A lower bound worked in full for CHOBr, (4e, 4o)

The model geometry is planar Cs, with these bond lengths in Å: C–O 1.18; C–Br 1.94; C–H 1.11. Angles: Br–C–O 124°, H–C–O 127°. H is the Coulomb Hamiltonian of 4 electrons in the 4 natural orbitals of a ¹A′ CASSCF/cc-pVDZ solution, with 23 inner orbitals (18 a′, 5 a″) kept full.

Orbitals (Cs labels; main atomic weights):
1 (a′): σ(C–Br); Br 4p 58%, C 2p 28%
2 (a″): π(C–O); O 2p 63%, C 2p 36%
3 (a″): π*(C–O); C 2p 60%, O 2p 36%
4 (a′): σ*(C–Br); Br 4p 37%, C 2p 32%

With E_pq = Σ_σ a†_pσ a_qσ, and leaving out the constant energy of the nuclei and inner orbitals, H = Σ h_pq E_pq + ½ Σ (pq|rs)(E_pq E_rs − δ_qr E_ps). The integrals below, rounded to whole millihartrees (mEh), define this finite model, whose lower bounds say nothing about the continuum. Those not related to them by permutation symmetry are zero.
h₁₁ = −1759, h₂₂ = −1782, h₃₃ = −1414, h₄₄ = −1277, h₁₄ = 245, h₂₃ = 13
(11|11) = 506, (22|22) = 589, (33|33) = 591, (44|44) = 533, (11|22) = 311, (11|33) = 355, (11|44) = 499, (22|33) = 568, (22|44) = 351, (33|44) = 403
(12|12) = 9, (13|13) = 18, (14|14) = 143, (23|23) = 180, (24|24) = 9, (34|34) = 21
(11|14) = −63, (11|23) = −68, (12|13) = −12, (12|24) = −7, (12|34) = 12, (13|24) = 11, (13|34) = −17, (14|22) = −97, (14|23) = 40, (14|33) = −121, (14|44) = −103, (22|23) = 101, (23|33) = 53, (23|44) = −74, (24|34) = −11

Enclose its lowest singlet energy E by a trial state and a certificate short enough to check.

Energy bounds are rounded outwards (lower ones down, upper ones up), and floors on eigenvalues and the certificate's constant are rounded down. Gaps come from the printed energies.

The determinant Φ with occupations |2200⟩ has E₀ = 2h₁₁ + 2h₂₂ + (11|11) + (22|22) + 4(11|22) − 2(12|12) = −4761. These orthogonal functions have its spin:
E₃₂²Φ/2, with coupling to Φ (23|23) = 180, lies −2h₂₂ + 2h₃₃ − (22|22) + (33|33) − 4(11|22) + 4(11|33) + 2(12|12) − 2(13|13) = 896 above it
E₄₁²Φ/2, with coupling to Φ (14|14) = 143, lies −2h₁₁ + 2h₄₄ − (11|11) + (44|44) − 4(11|22) + 4(22|44) + 2(12|12) − 2(24|24) = 1151 above it
E₃₂E₄₁Φ, with squared norm 4 and coupling to Φ −2(13|24) + 4(14|23) = 138
E₃₁²E₄₂²Φ/4, with coupling to Φ 0
On Φ and these, H − E₀ has the lower triangle [0; 180, 896; 143, 0, 1151; 138, 136, 136, 5242; 0, 143, 180, 138, 2073]. The coefficients 1, −0.19, −0.12, −0.02, 0.02 give E ≤ −4761 − 56.7688/1.0525 ≤ −4814.93. Full CI, which is numerically exact, gives E ≤ −4816.066, so the correlation energy E₀ − E is 55.066 mEh.

On 4 electrons, H is a sum over pairs of K = (h + h′)/3 + v, where h and h′ act on the pair's two electrons and v is their repulsion. A singlet has on average 3 singlet and 3 triplet pairs. Each costs at least K's lowest eigenvalue for its spin (the D condition). The normalized pair 11 has 2×(−1759)/3 + 506 = −666.7, and 12 has (−1759 − 1782)/3 + 311 ± 9. Here are K's blocks, as rounded lower triangles, each with a floor on its eigenvalues that was proved by exact elimination.
Singlet 11, 14, 22, 23, 33, 44: [−666.7; 26.4, −370.0; 9.0, −9.9, −599.0; −17.0, 23.0, 149.0, −317.3; 18.0, −24.0, 180.0, 81.1, −351.7; 143.0, −30.2, 9.0, −15.6, 21.0, −318.3] ≥ −725.3
Singlet 12, 13, 24, 34: [−860.3; −75.7, −684.7; −22.3, 52.0, −659.7; 51.0, −56.3, −80.7, −473.0] ≥ −890.5
Triplet 12, 13, 24, 34: [−878.3; −51.7, −720.7; 8.3, −28.0, −677.7; −29.0, 22.3, −58.7, −515.0] ≥ −895.1
Triplet 14, 23: [−656.0; 1.0, −677.3] ≥ −677.4
So E ≥ −3×890.5 − 3×895.1 = −5356.8, a gap of 982% of the correlation energy.

Holes give the Q condition. The full shell has the Fock elements F₁₁ = −1759 + 506 + 2×311 − 9 + 2×355 − 18 + 2×499 − 143 = 907, F₂₂ = −1782 + 589 + 2×311 − 9 + 2×568 − 180 + 2×351 − 9 = 1069, F₃₃ = −1414 + 591 + 2×355 − 18 + 2×568 − 180 + 2×403 − 21 = 1610, F₄₄ = −1277 + 533 + 2×499 − 143 + 2×351 − 9 + 2×403 − 21 = 1589, F₁₄ = −333 and F₂₃ = −94, and the energy tr(h + F) = −1057. Its 4 holes have −F for h and the same repulsion, and form 3 singlet and 3 triplet pairs.
Singlet 11, 14, 22, 23, 33, 44: [−98.7; 67.9, −190.0; 9.0, −9.9, −123.7; −17.0, 23.0, 187.1, −145.0; 18.0, −24.0, 180.0, 119.3, −482.3; 143.0, 11.3, 9.0, −15.6, 21.0, −526.3] ≥ −580.4
Singlet 12, 13, 24, 34: [−338.7; −48.7, −466.0; 7.0, 52.0, −526.0; 51.0, −27.0, −53.7, −642.3] ≥ −670.9
Triplet 12, 13, 24, 34: [−356.7; −24.7, −502.0; −21.0, −28.0, −544.0; −29.0, −7.0, −31.7, −684.3] ≥ −695.6
Triplet 14, 23: [−476.0; 1.0, −505.0] ≥ −505.1
So E ≥ −1057 − 3×670.9 − 3×695.6 = −5156.5, a gap of 618%.

Subtracting squares first does better. Let γ_pq = ⟨E_pq⟩ and Γ_pq,rs = Σ_στ ⟨a†_pσ a†_qτ a_sτ a_rσ⟩ = Γ_qp,sr = Γ_rs,pq in a real state, so that ⟨H⟩ = Σ h_pq γ_pq + ½ Σ (pr|qs) Γ_pq,rs. ‖B‖² is ⟨B†B⟩ summed over any spin components, P†_pq = a†_p↑a†_q↓ + a†_q↑a†_p↓ (one term if p = q), and σ_pq = a†_p σ a_q with Pauli's matrices.
s₁ = ‖P†₂₂ + 0.38P†₂₃ + 0.19P†₃₃‖² = 1.3249 − 1.1444γ₂₂ − 0.1805γ₃₃ − 0.9044γ₂₃ + 0.5Γ₂₂,₂₂ + 0.1444Γ₂₃,₂₃ + 0.1444Γ₂₃,₃₂ + 0.01805Γ₃₃,₃₃ + 0.76Γ₂₂,₂₃ + 0.19Γ₂₂,₃₃ + 0.1444Γ₂₃,₃₃
s₂ = ‖E₁₄ + 0.19E₂₃ + 0.14E₄₁ + 0.1E₃₂‖² = 0.0196γ₁₁ + 0.01γ₂₂ + 0.0361γ₃₃ + γ₄₄ + 1.0196Γ₁₄,₄₁ + 0.0461Γ₂₃,₃₂ + 0.28Γ₁₁,₄₄ + 0.2532Γ₁₂,₄₃ + 0.408Γ₁₃,₄₂ + 0.038Γ₂₂,₃₃
s₃ = ‖P†₁₁ + 0.32P†₁₄ + 0.12P†₄₄‖² = 1.2192 − 1.1024γ₁₁ − 0.1168γ₄₄ − 0.7168γ₁₄ + 0.5Γ₁₁,₁₁ + 0.1024Γ₁₄,₁₄ + 0.1024Γ₁₄,₄₁ + 0.0072Γ₄₄,₄₄ + 0.64Γ₁₁,₁₄ + 0.12Γ₁₁,₄₄ + 0.0768Γ₁₄,₄₄
s₄ = ‖E₁₂ + 0.77E₄₃ + 0.09E₂₁‖² = 0.0081γ₁₁ + γ₂₂ + 0.5929γ₃₃ + 1.0081Γ₁₂,₂₁ + 0.5929Γ₃₄,₄₃ + 0.18Γ₁₁,₂₂ + 1.54Γ₁₃,₂₄ + 0.1386Γ₁₄,₂₃
s₅ = ‖E₂₃ − 0.21E₁₄ + 0.19E₃₂ + 0.03E₄₁‖² = 0.0009γ₁₁ + 0.0361γ₂₂ + γ₃₃ + 0.0441γ₄₄ + 0.045Γ₁₄,₄₁ + 1.0361Γ₂₃,₃₂ − 0.0126Γ₁₁,₄₄ − 0.0198Γ₁₂,₄₃ − 0.4086Γ₁₃,₄₂ + 0.38Γ₂₂,₃₃
s₆ = ‖E₂₄ − 0.38E₂₁‖² = 0.1444γ₁₁ + γ₄₄ − 0.76γ₁₄ + 0.1444Γ₁₂,₂₁ + Γ₂₄,₄₂ − 0.76Γ₁₂,₂₄
s₇ = ‖σ₁₄ + 0.15σ₂₃ − 0.13σ₄₁ − 0.06σ₃₂‖² = 0.0507γ₁₁ + 0.0108γ₂₂ + 0.0675γ₃₃ + 3γ₄₄ − 2.0338Γ₁₄,₁₄ − 1.0169Γ₁₄,₄₁ − 0.0522Γ₂₃,₂₃ − 0.0261Γ₂₃,₃₂ + 0.78Γ₁₁,₄₄ + 0.318Γ₁₂,₃₄ + 0.159Γ₁₂,₄₃ − 0.6312Γ₁₃,₂₄ − 0.3156Γ₁₃,₄₂ + 0.054Γ₂₂,₃₃
s₈ = ‖P†₂₃ − 0.48P†₁₁‖² = 2.2304 − 0.2304γ₁₁ − γ₂₂ − γ₃₃ + 0.1152Γ₁₁,₁₁ + Γ₂₃,₂₃ + Γ₂₃,₃₂ − 0.96Γ₁₁,₂₃
s₉ = ‖E₁₃ − 0.35E₁₂‖² = 0.1225γ₂₂ + γ₃₃ − 0.7γ₂₃ + 0.1225Γ₁₂,₂₁ + Γ₁₃,₃₁ − 0.7Γ₁₂,₃₁

In ⟨H⟩ − 386.4s₁ − 262s₂ − 106s₃ − 25s₄ − 58s₅ − 16.4s₆ − 55s₇ − 32.9s₈ − 30.1s₉, these coefficients change:
constant: −1.3249×386.4 − 1.2192×106 − 2.2304×32.9 ≥ −714.56
γ₁₁: −1759 − 0.0196×262 + 1.1024×106 − 0.0081×25 − 0.0009×58 − 0.1444×16.4 − 0.0507×55 + 0.2304×32.9 ≈ −1645.11
γ₂₂: −1782 + 1.1444×386.4 − 0.01×262 − 25 − 0.0361×58 − 0.0108×55 + 32.9 − 0.1225×30.1 ≈ −1340.9
γ₃₃: −1414 + 0.1805×386.4 − 0.0361×262 − 0.5929×25 − 58 − 0.0675×55 + 32.9 − 30.1 ≈ −1427.45
γ₄₄: −1277 − 262 + 0.1168×106 − 0.0441×58 − 16.4 − 3×55 ≈ −1710.58
γ₁₄: 490 + 0.7168×106 + 0.76×16.4 ≈ 578.44
γ₂₃: 26 + 0.9044×386.4 + 0.7×30.1 ≈ 396.53
Γ₁₁,₁₁: 253 − 0.5×106 − 0.1152×32.9 ≈ 196.21
Γ₁₂,₂₁: 9 − 1.0081×25 − 0.1444×16.4 − 0.1225×30.1 ≈ −22.26
Γ₁₃,₃₁: 18 − 30.1 = −12.1
Γ₁₄,₁₄: 499 − 0.1024×106 + 2.0338×55 ≈ 600
Γ₁₄,₄₁: 143 − 1.0196×262 − 0.1024×106 − 0.045×58 + 1.0169×55 ≈ −81.67
Γ₂₂,₂₂: 294.5 − 0.5×386.4 = 101.3
Γ₂₃,₂₃: 568 − 0.1444×386.4 + 0.0522×55 − 32.9 ≈ 482.17
Γ₂₃,₃₂: 180 − 0.1444×386.4 − 0.0461×262 − 1.0361×58 + 0.0261×55 − 32.9 ≈ 20.57
Γ₂₄,₄₂: 9 − 16.4 = −7.4
Γ₃₃,₃₃: 295.5 − 0.01805×386.4 ≈ 288.53
Γ₃₄,₄₃: 21 − 0.5929×25 ≈ 6.18
Γ₄₄,₄₄: 266.5 − 0.0072×106 ≈ 265.74
Γ₁₁,₁₄: −126 − 0.64×106 = −193.84
Γ₁₁,₂₂: 9 − 0.18×25 = 4.5
Γ₁₁,₂₃: −24 + 0.96×32.9 ≈ 7.58
Γ₁₁,₄₄: 143 − 0.28×262 − 0.12×106 + 0.0126×58 − 0.78×55 ≈ 14.75
Γ₁₂,₂₄: −14 + 0.76×16.4 ≈ −1.54
Γ₁₂,₃₁: −24 + 0.7×30.1 = −2.93
Γ₁₂,₃₄: 22 − 0.318×55 = 4.51
Γ₁₂,₄₃: 80 − 0.2532×262 + 0.0198×58 − 0.159×55 ≈ 6.07
Γ₁₃,₂₄: 24 − 1.54×25 + 0.6312×55 ≈ 20.22
Γ₁₃,₄₂: 80 − 0.408×262 + 0.4086×58 + 0.3156×55 ≈ 14.16
Γ₁₄,₂₃: 24 − 0.1386×25 ≈ 20.54
Γ₁₄,₄₄: −206 − 0.0768×106 ≈ −214.14
Γ₂₂,₂₃: 202 − 0.76×386.4 ≈ −91.66
Γ₂₂,₃₃: 180 − 0.19×386.4 − 0.038×262 − 0.38×58 − 0.054×55 ≈ 71.62
Γ₂₃,₃₃: 106 − 0.1444×386.4 ≈ 50.2
Sharing each, unrounded, among its equal moments gives new integrals, and a new K.
Singlet 11, 14, 22, 23, 33, 44: [−704.32; −0.72, −600.23; 4.50, −9.90, −691.33; 5.36, 21.27, 28.65, −420.04; 18.00, −24.04, 71.62, 128.96, −374.58; 14.75, −15.08, 9.00, −15.56, 21.00, −608.91] ≥ −707.32
Singlet 12, 13, 24, 34: [−706.59; −3.38, −681.29; −1.36, 17.19, −673.56; 5.29, −41.59, −18.91, −636.83] ≥ −707.32
Triplet 12, 13, 24, 34: [−662.08; −0.45, −657.09; −0.18, 3.03, −658.76; −0.78, 7.59, 3.09, −649.19] ≥ −662.13
Triplet 14, 23: [−436.89; −0.73, −461.17] ≥ −461.20
So E ≥ −714.56 − 3×707.32 − 3×662.13 = −4822.91, a gap of 12%, and with the short trial state −4822.91 ≤ E ≤ −4814.93.

What each square buys, with the weights optimized afresh each time:
square | E ≥ with those up to it | E ≥ with all but it
s₁ | −4897.5 | −5126
s₂ | −4880.7 | −4869.2
s₃ | −4860.8 | −4863.9
s₄ | −4847.7 | −4842.9
s₅ | −4841.3 | −4827.2
s₆ | −4840.0 | −4827.6
s₇ | −4837.0 | −4834.8
s₈ | −4834.7 | −4834.9
s₉ | −4822.4 | −4834.7

A semidefinite program over all squares of aa, a†a† and a†a (DQG) certifies −4817.857 (a gap of 3.3%, in 0.02 s). Adding T1 and T2′, the sums of two squares of cubic operators whose three-electron terms cancel, gives −4816.087 (a gap of 0.038%, in 0.04 s).